Band gap of a local-pseudopotential model of virtual-crystal Al0.8Ga0.2Sb in the zincblende structure

The lattice is face-centred cubic (F4̄3m), with a = 6.13 Å. In conventional axes, a primitive cell has Al0.8Ga0.2 at (0, 0, 0), and Sb at (1/4, 1/4, 1/4). Reciprocal vectors G = (h, j, l) have integer entries that are all even or all odd, and a position τ has phase G·τ = 2π(hτ₁ + jτ₂ + lτ₃).

In eV, an electron has H = 4 |k + G|² + V, where |G|² = h² + j² + l², with no spin–orbit coupling and no cutoff on G. V(G) is the mean of w exp(−iG·τ) over the two atoms' positions τ. The model's form factors w vanish except at these G and their images under symmetry:

G | G² | w of Al0.8Ga0.2 | w of Sb
(1, 1, 1) | 3 | −2.07 | −3.7
(2, 0, 0) | 4 | −1.5 | −2.64
(2, 2, 0) | 8 | 0.57 | −0.14
(3, 1, 1) | 11 | 1.03 | 0.54

The lowest four bands Eₙ(k) are filled. Bound the gap Δ = min E₅(k) − max E₄(k) over the whole zone.

Bounds on V, |k| and the bands are rounded outwards (lower ones down, upper ones up), and scaled squared distances up. Unless stated otherwise, percentages and bounds on Δ come from the printed numbers.

Each species' structure factor gives the Fourier coefficients:

G | count | Σ exp(−iG·τ), Al0.8Ga0.2 | Σ exp(−iG·τ), Sb | V(G)
(1, 1, 1) | 8 | 1 | i | −1.035 − 1.85i
(2, 0, 0) | 6 | 1 | −1 | 0.57
(2, 2, 0) | 12 | 1 | 1 | 0.215
(3, 1, 1) | 24 | 1 | −i | 0.515 − 0.27i

With their counts, the sizes add up to about 36.9, and subdividing the cell proves V ≥ −15.8. Symmetry and time reversal leave 1/48 of the zone, a polyhedron with corners Γ = (0, 0, 0), L = (1/2, 1/2, 1/2), X = (1, 0, 0), U = (1, 1/4, 1/4), K = (3/4, 3/4, 0) and W = (1, 1/2, 0). There |k| ≤ 1.119, so beyond a cutoff H ≥ d(G) = 4(|G| − 1.119)² − 15.8. Once every d exceeds 13, the Ritz matrix minus Σ V|G⟩⟨G|V/(d − 13) over omitted waves (Schur) is a lower matrix, whose levels below 13 eV are lower bounds. Where a coarse search puts the edges, the two matrices give:

waves | next G² | least d | E₄ at Γ | E₅ at Γ
27 | 11 | 4 | ≤ 7.30, no lower bound | ≤ 8.88, no lower bound
59 | 16 | 17 | [6.65, 6.99] | [8.27, 8.61]
137 | 27 | 51 | [6.905, 6.922] | [8.540, 8.554]
283 | 43 | 103 | [6.915305, 6.915392] | [8.548499, 8.548571]

With 283 waves, the main points of the zone have these levels.

k | levels for V = 0 | lower bands, roughly | E₄ | E₅
Γ | 0, 12.00 (×8) | −3.2, 6.9, 6.9 | [6.91, 6.92] | [8.54, 8.55]
L | 3.00 (×2), 11.00 (×6) | −2.0, 2.1, 6.2 | [6.17, 6.18] | [8.81, 8.82]
X | 4.00 (×2), 8.00 (×4) | −1.5, 1.9, 5.1 | [5.10, 5.11] | [8.91, 8.92]
W | 5.00 (×4), 13.00 (×4) | −1.5, 2.0, 4.5 | [4.67, 4.68] | [11.50, 11.51]
U | 4.50 (×3), 8.50 (×2) | −1.6, 2.0, 4.3 | [5.40, 5.41] | [9.43, 9.44]

In between, H(k) − 4|k|² is affine in k. So on a tetrahedron, the top Ritz value in the centre's four valence states is convex, and its corner values bound E₄ from above. For E₅, add to the lower matrix a large multiple of the projector on the centre's four lowest states. That has rank four, so the least eigenvalue μ is still at most E₅. For any point c, μ − 4|k − c|² is concave in k, so its least value at the corners bounds the whole cell. With rounded entries, twelve tetrahedra give E₅ ≥ 7.95:

corners (worst 6 cells) | μ there | c | 4 × squared distance to c | least difference
(1/2, 1/4, 0), L, K, W | 10.16, 7.99, 9.08, 11.05 | (0.53, 0.53, 0.43) | 1.06, 0.03, 1.13, 1.63 | 7.95
(1/2, 1/4, 0), L, U, W | 10.18, 7.99, 9.02, 11.06 | (0.58, 0.46, 0.46) | 1.05, 0.04, 1.06, 1.56 | 7.95
Γ, (1/2, 0, 0), (1/2, 1/8, 1/8), (1/2, 1/4, 0) | 8.00, 9.37, 9.73, 10.09 | Γ | 0, 1.00, 1.13, 1.25 | 8.00
Γ, (1/4, 1/4, 1/4), (1/2, 1/8, 1/8), (1/2, 1/4, 0) | 8.03, 8.84, 9.76, 10.14 | Γ | 0, 0.75, 1.13, 1.25 | 8.03
Γ, (1/4, 1/4, 1/4), (3/8, 3/8, 0), (1/2, 1/4, 0) | 8.03, 8.89, 10.22, 10.30 | Γ | 0, 0.75, 1.13, 1.25 | 8.03
(1/2, 1/8, 1/8), L, U, (1/2, 1/4, 0) | 9.74, 8.10, 9.11, 10.07 | (0.58, 0.46, 0.46) | 0.93, 0.04, 1.06, 1.05 | 8.05

Conversely, E₄ ≥ 6.915305 at Γ and E₅ ≤ 8.548571 there too, so Δ ≤ 1.633266. The slack is the distance to that, as a share of its size. Now bisect the worst cell repeatedly, each half keeping its parent's bound if that is better. Here the corner values and distances aren't rounded.

tetrahedra | max E₄ ≤ | min E₅ ≥ | Δ ≥ | slack | time
3 + 3 | 10.09 | 7.14 | −2.95 | 281% | 0.7 s
12 + 12 | 8.05 | 7.95 | −0.10 | 106% | 4.2 s
50 + 50 | 7.06 | 8.38 | 1.32 | 19% | 19 s
200 + 200 | 6.9181 | 8.5484 | 1.6303 | 0.18% | 82 s
600 + 200 | 6.91540 | 8.54849 | 1.63309 | 0.011% | 110 s

So 1.63309 ≤ Δ ≤ 1.633266 eV in this model. Before rounding, the cutoff's uncertainty in the two levels behind the upper bound makes up nearly all of this interval. Discarding the cells whose bounds rule them out puts the maximum within 0.058 of Γ and the minimum within 0.0022 of Γ, up to symmetry. The direct gap at Γ is at most 8.548571 − 6.915305 = 1.633266, and so within 0.000176 of Δ.

Measured from E₄ at Γ, band 5 at three of these points depends on the form factors as follows.

w set to 0 at | Γ | L | X
no shell | [1.62, 1.64] | [1.89, 1.91] | [1.99, 2.01]
G² = 3 | [0.00, 0.01] | [−0.42, −0.41] | [−3.43, −3.42]
G² = 4 | [1.63, 1.64] | [1.37, 1.38] | [1.33, 1.34]
G² = 8 | [0.94, 0.95] | [1.58, 1.59] | [1.96, 1.97]
G² = 11 | [0.00, 0.01] | [0.12, 0.13] | [0.84, 0.85]